From DQ towards DQG, one inequality at a time: cyanoacetylene (HCCCN) with C3–N at 1.4 Å, (6e, 6o)

The model geometry is linear, with these bond lengths in Å: C1–C2 1.20; C2–C3 1.37; C3–N 1.15; C1–H 1.05. From there C3–N is set to 1.4 Å, the pieces moving rigidly. H is the Coulomb Hamiltonian of 6 electrons in the 6 natural orbitals of a ¹A₁ CASSCF/def2-SVP solution, with 10 inner orbitals (8 a₁, 1 b₁, 1 b₂) kept full. This finite model is defined by its integrals in double precision, and its lower bounds say nothing about the continuum.

Orbitals (C2v labels; main atomic weights):
1 (a₁): σ(C3–N); N 2p 54%, C3 2p 24%
2 (b₁), 3 (b₂): π(C3–N); N 2p 54%, C3 2p 44%
4 (b₁), 5 (b₂): π*(C3–N); C3 2p 48%, N 2p 46%
6 (a₁): σ*(C3–N); N 2p 35%, C3 2s 34%

The determinant Φ with occupations |222000⟩ lies at −168.2947 hartree. E is H's lowest singlet eigenvalue, in millihartree (mEh) from there, and −E will be called the correlation energy. Starting from the DQ lower bound, how much does each short violated inequality of type G buy?

Energy bounds are rounded outwards (lower ones down, upper ones up). The gaps and percentages that follow come from the printed numbers.

⟨H⟩ is linear in the one- and two-electron density matrices (the moments), so its minimum under conditions that every state obeys is a lower bound, here certified in interval arithmetic. The minimizing moments are called the optimum. With annihilators a, occupations n = a†a and their total N, ⟨B†B⟩ ≥ 0 for any linear combination B of monomials aa (D), a†a† (Q) or a†a (G). The moments are spin-invariant, and obey the sum rules ⟨X(N − 6)⟩ = ⟨XS_z⟩ = 0 for X = 1 or a†a.

Full CI (55 ¹A₁ functions) gives a state Ψ with the leading weights |222000⟩ 0.873, |202200⟩ 0.030, |220020⟩ 0.030, |211110⟩ 0.029, |112101⟩ 0.011, |121011⟩ 0.011 and occupations 1.960, 1.883, 1.883, 0.116, 0.116, 0.041. Ψ proves E ≤ −173.86 and is numerically exact, so a lower bound's gap to that is its own slack. DQ gives E ≥ −1033.2, a gap of 494% of the correlation energy, and DQG gives E ≥ −182.83 (5.2%, in 0.06 s). Each step below finds a few monomials that expose a violation in the last optimum, imposes the condition on all their combinations (a small block of its matrix), and minimizes again. Progress is given as a share of the way from DQ to DQG. Moments are uncertified, and those of the DQ optimum include the occupations 1.591, 1.541, 1.541, 0.459, 0.459, 0.409.

Step 1. The optimum violates G on orbitals 1 [σ(C3–N)], 2, 3 [π(C3–N)], 4, 5 [π*(C3–N)] and 6 [σ*(C3–N)]. Take B₁ = a†₅↑a₃↑, B₂ = a†₂↓a₄↓ and B₃ = a†₁↑a₆↑.
rounded mean of | Ψ | DQ
B₁†B₁ = n₃↑(1−n₅↑) = n₃↑ − n₃↑n₅↑ | 0.937 | 0.770
B₂†B₂ = (1−n₂↓)n₄↓ = n₄↓ − n₂↓n₄↓ | 0.053 | 0.230
B₃†B₃ = (1−n₁↑)n₆↑ = n₆↑ − n₁↑n₆↑ | 0.017 | 0.204
B₁†B₂ = a†₃↑a₅↑a†₂↓a₄↓ = a†₂↓a†₃↑a₅↑a₄↓ | −0.103 | −0.405
B₁†B₃ = a†₃↑a₅↑a†₁↑a₆↑ = −a†₁↑a†₃↑a₆↑a₅↑ | 0.032 | 0.392
B₂†B₃ = a†₄↓a₂↓a†₁↑a₆↑ = −a†₁↑a†₄↓a₆↑a₂↓ | −0.014 | 0.058
For B = B₁ + B₂ − B₃, the last column gives ⟨B†B⟩ = 0.770 + 0.230 + 0.204 − 2×0.405 − 2×0.392 − 2×0.058 = −0.506, against 0.765 in Ψ. Then E ≥ −993.0, up by 40.2, and 4.7% of the way.

Step 2. The optimum violates G on orbitals 1 [σ(C3–N)], 2, 3 [π(C3–N)], 4, 5 [π*(C3–N)] and 6 [σ*(C3–N)]. Take B₁ = a†₄↓a₂↓, B₂ = a†₁↑a₆↑ and B₃ = a†₃↓a₅↓.
rounded mean of | Ψ | after step 1
B₁†B₁ = n₂↓(1−n₄↓) = n₂↓ − n₂↓n₄↓ | 0.937 | 0.760
B₂†B₂ = (1−n₁↑)n₆↑ = n₆↑ − n₁↑n₆↑ | 0.017 | 0.208
B₃†B₃ = (1−n₃↓)n₅↓ = n₅↓ − n₃↓n₅↓ | 0.053 | 0.126
B₁†B₂ = a†₂↓a₄↓a†₁↑a₆↑ = −a†₁↑a†₂↓a₆↑a₄↓ | 0.067 | 0.417
B₁†B₃ = a†₂↓a₄↓a†₃↓a₅↓ = a†₂↓a†₃↓a₅↓a₄↓ | −0.049 | −0.360
B₂†B₃ = a†₆↑a₁↑a†₃↓a₅↓ = −a†₃↓a†₆↑a₅↓a₁↑ | −0.014 | 0.139
For B = B₁ − B₂ + B₃, the last column gives ⟨B†B⟩ = 0.760 + 0.208 + 0.126 − 2×0.417 − 2×0.360 − 2×0.139 = −0.738, against 0.803 in Ψ. Then E ≥ −964.3, up by 28.7, and 8.1% of the way.

Step 3. The optimum violates G on orbital 2 [π(C3–N)]. For B = a†₂↑a₂↓, B†B = (1−n₂↑)n₂↓ = n₂↓ − n₂↑n₂↓ has the mean 0.021 in Ψ, but −0.150 in that optimum. Then E ≥ −958.3, up by 6.0, and 8.8% of the way.

Step 4. The optimum violates G on orbitals 1 [σ(C3–N)], 2, 3 [π(C3–N)], 4, 5 [π*(C3–N)] and 6 [σ*(C3–N)]. Take B₁ = a†₆↑a₁↑, B₂ = a†₃↓a₅↓ and B₃ = a†₂↑a₄↑.
rounded mean of | Ψ | after step 3
B₁†B₁ = n₁↑(1−n₆↑) = n₁↑ − n₁↑n₆↑ | 0.977 | 0.776
B₂†B₂ = (1−n₃↓)n₅↓ = n₅↓ − n₃↓n₅↓ | 0.053 | 0.281
B₃†B₃ = (1−n₂↑)n₄↑ = n₄↑ − n₂↑n₄↑ | 0.053 | 0.252
B₁†B₂ = a†₁↑a₆↑a†₃↓a₅↓ = −a†₁↑a†₃↓a₆↑a₅↓ | 0.067 | 0.371
B₁†B₃ = a†₁↑a₆↑a†₂↑a₄↑ = −a†₁↑a†₂↑a₆↑a₄↑ | 0.032 | 0.405
B₂†B₃ = a†₅↓a₃↓a†₂↑a₄↑ = −a†₂↑a†₅↓a₄↑a₃↓ | 0.020 | −0.257
For B = B₁ − B₂ − B₃, the last column gives ⟨B†B⟩ = 0.776 + 0.281 + 0.252 − 2×0.371 − 2×0.405 − 2×0.257 = −0.757, against 0.925 in Ψ. Then E ≥ −906.6, up by 51.7, and 15% of the way.

Step 5. The optimum violates G on orbitals 2, 3 [π(C3–N)] and 4, 5 [π*(C3–N)]. Take B₁ = a†₅↓a₃↓, B₂ = a†₂↑a₄↑ and B₃ = a†₃↑a₅↑.
rounded mean of | Ψ | after step 4
B₁†B₁ = n₃↓(1−n₅↓) = n₃↓ − n₃↓n₅↓ | 0.937 | 0.652
B₂†B₂ = (1−n₂↑)n₄↑ = n₄↑ − n₂↑n₄↑ | 0.053 | 0.349
B₃†B₃ = (1−n₃↑)n₅↑ = n₅↑ − n₃↑n₅↑ | 0.053 | 0.348
B₁†B₂ = a†₃↓a₅↓a†₂↑a₄↑ = a†₂↑a†₃↓a₅↓a₄↑ | −0.103 | −0.260
B₁†B₃ = a†₃↓a₅↓a†₃↑a₅↑ = a†₃↑a†₃↓a₅↓a₅↑ | −0.178 | −0.514
B₂†B₃ = a†₄↑a₂↑a†₃↑a₅↑ = −a†₃↑a†₄↑a₅↑a₂↑ | 0.040 | −0.280
For B = B₁ + B₂ + B₃, the last column gives ⟨B†B⟩ = 0.652 + 0.349 + 0.348 − 2×0.260 − 2×0.514 − 2×0.280 = −0.759, against 0.561 in Ψ. Then E ≥ −817.0, up by 89.6, and 25% of the way.

Step 6. The optimum violates G on orbitals 2, 3 [π(C3–N)] and 4, 5 [π*(C3–N)]. Take B₁ = a†₄↓a₂↓, B₂ = a†₂↑a₄↑ and B₃ = a†₃↓a₅↓.
rounded mean of | Ψ | after step 5
B₁†B₁ = n₂↓(1−n₄↓) = n₂↓ − n₂↓n₄↓ | 0.937 | 0.602
B₂†B₂ = (1−n₂↑)n₄↑ = n₄↑ − n₂↑n₄↑ | 0.053 | 0.398
B₃†B₃ = (1−n₃↓)n₅↓ = n₅↓ − n₃↓n₅↓ | 0.053 | 0.382
B₁†B₂ = a†₂↓a₄↓a†₂↑a₄↑ = a†₂↑a†₂↓a₄↓a₄↑ | −0.178 | −0.525
B₁†B₃ = a†₂↓a₄↓a†₃↓a₅↓ = a†₂↓a†₃↓a₅↓a₄↓ | −0.049 | −0.313
B₂†B₃ = a†₄↑a₂↑a†₃↓a₅↓ = −a†₃↓a†₄↑a₅↓a₂↑ | 0.020 | −0.274
For B = B₁ + B₂ + B₃, the last column gives ⟨B†B⟩ = 0.602 + 0.398 + 0.382 − 2×0.525 − 2×0.313 − 2×0.274 = −0.842, against 0.629 in Ψ. Then E ≥ −738.6, up by 78.4, and 35% of the way.

Step 7. The optimum violates G on orbitals 1 [σ(C3–N)], 3 [π(C3–N)], 5 [π*(C3–N)] and 6 [σ*(C3–N)]. Take B₁ = a†₆↓a₁↓, B₂ = a†₃↑a₅↑ and B₃ = a†₁↑a₆↑.
rounded mean of | Ψ | after step 6
B₁†B₁ = n₁↓(1−n₆↓) = n₁↓ − n₁↓n₆↓ | 0.977 | 0.840
B₂†B₂ = (1−n₃↑)n₅↑ = n₅↑ − n₃↑n₅↑ | 0.053 | 0.252
B₃†B₃ = (1−n₁↑)n₆↑ = n₆↑ − n₁↑n₆↑ | 0.017 | 0.160
B₁†B₂ = a†₁↓a₆↓a†₃↑a₅↑ = −a†₁↓a†₃↑a₆↓a₅↑ | 0.067 | 0.305
B₁†B₃ = a†₁↓a₆↓a†₁↑a₆↑ = a†₁↑a†₁↓a₆↓a₆↑ | −0.078 | −0.380
B₂†B₃ = a†₅↑a₃↑a†₁↑a₆↑ = −a†₁↑a†₅↑a₆↑a₃↑ | −0.024 | 0.137
For B = B₁ − B₂ + B₃, the last column gives ⟨B†B⟩ = 0.840 + 0.252 + 0.160 − 2×0.305 − 2×0.380 − 2×0.137 = −0.392, against 0.805 in Ψ. Then E ≥ −696.2, up by 42.4, and 40% of the way.

Step 8. The optimum violates G on orbitals 2, 3 [π(C3–N)] and 4, 5 [π*(C3–N)]. Take B₁ = a†₄↑a₃↓ and B₂ = a†₂↑a₅↓.
rounded mean of | Ψ | after step 7
B₁†B₁ = n₃↓(1−n₄↑) = n₃↓ − n₃↓n₄↑ | 0.900 | 0.465
B₂†B₂ = (1−n₂↑)n₅↓ = n₅↓ − n₂↑n₅↓ | 0.016 | 0.059
B₁†B₂ = a†₃↓a₄↑a†₂↑a₅↓ = −a†₂↑a†₃↓a₅↓a₄↑ | 0.103 | 0.264
In the last column the cross term's size exceeds the Cauchy–Schwarz limit √(0.465×0.059) = 0.166. For B = B₁ − 2B₂, ⟨B†B⟩ = 0.465 + 4×0.059 − 4×0.264 = −0.355, against 0.552 in Ψ. Then E ≥ −695.0, up by 1.2, and 40% of the way.

Step 9. The optimum violates G on orbitals 1 [σ(C3–N)], 2 [π(C3–N)], 4 [π*(C3–N)] and 6 [σ*(C3–N)]. Take B₁ = a†₄↑a₂↑, B₂ = a†₂↓a₄↓ and B₃ = a†₁↑a₆↑.
rounded mean of | Ψ | after step 8
B₁†B₁ = n₂↑(1−n₄↑) = n₂↑ − n₂↑n₄↑ | 0.937 | 0.706
B₂†B₂ = (1−n₂↓)n₄↓ = n₄↓ − n₂↓n₄↓ | 0.053 | 0.294
B₃†B₃ = (1−n₁↑)n₆↑ = n₆↑ − n₁↑n₆↑ | 0.017 | 0.140
B₁†B₂ = a†₂↑a₄↑a†₂↓a₄↓ = a†₂↑a†₂↓a₄↓a₄↑ | −0.178 | −0.377
B₁†B₃ = a†₂↑a₄↑a†₁↑a₆↑ = −a†₁↑a†₂↑a₆↑a₄↑ | 0.032 | 0.271
B₂†B₃ = a†₄↓a₂↓a†₁↑a₆↑ = −a†₁↑a†₄↓a₆↑a₂↓ | −0.014 | 0.068
For B = B₁ + B₂ − B₃, the last column gives ⟨B†B⟩ = 0.706 + 0.294 + 0.140 − 2×0.377 − 2×0.271 − 2×0.068 = −0.292, against 0.615 in Ψ. Then E ≥ −679.4, up by 15.6, and 42% of the way.

Step 10. The optimum violates G on orbitals 1 [σ(C3–N)], 2, 3 [π(C3–N)], 4, 5 [π*(C3–N)] and 6 [σ*(C3–N)]. Take B₁ = a†₅↓a₃↓, B₂ = a†₂↑a₄↑ and B₃ = a†₁↑a₆↑.
rounded mean of | Ψ | after step 9
B₁†B₁ = n₃↓(1−n₅↓) = n₃↓ − n₃↓n₅↓ | 0.937 | 0.696
B₂†B₂ = (1−n₂↑)n₄↑ = n₄↑ − n₂↑n₄↑ | 0.053 | 0.294
B₃†B₃ = (1−n₁↑)n₆↑ = n₆↑ − n₁↑n₆↑ | 0.017 | 0.141
B₁†B₂ = a†₃↓a₅↓a†₂↑a₄↑ = a†₂↑a†₃↓a₅↓a₄↑ | −0.103 | −0.241
B₁†B₃ = a†₃↓a₅↓a†₁↑a₆↑ = −a†₁↑a†₃↓a₆↑a₅↓ | 0.067 | 0.338
B₂†B₃ = a†₄↑a₂↑a†₁↑a₆↑ = −a†₁↑a†₄↑a₆↑a₂↑ | −0.024 | 0.141
For B = B₁ + B₂ − B₃, the last column gives ⟨B†B⟩ = 0.696 + 0.294 + 0.141 − 2×0.241 − 2×0.338 − 2×0.141 = −0.309, against 0.715 in Ψ. Then E ≥ −655.2, up by 24.2, and 44% of the way.

Some later steps, taken in the same way:
step | type | the block's lowest eigenvalue | E ≥ | of the way | gap over −E
15 | G | −0.061 | −649.4 | 45% | 274%
20 | G | −0.041 | −641.1 | 46% | 269%
30 | G | −0.022 | −634.7 | 47% | 265%
40 | G | −0.0056 | −631.6 | 47% | 263%

At step 10, withdrawing the block of step 1, 2, 3, 4, 5, 6, 7, 8, 9 or 10 would cost 63.4, 181.4, under 0.1, 59.8, 113.0, 38.0, 43.3, 0.6, 32.3 or 24.2 mEh. After step 40, the whole matrix still has an eigenvalue of −1.0 in G.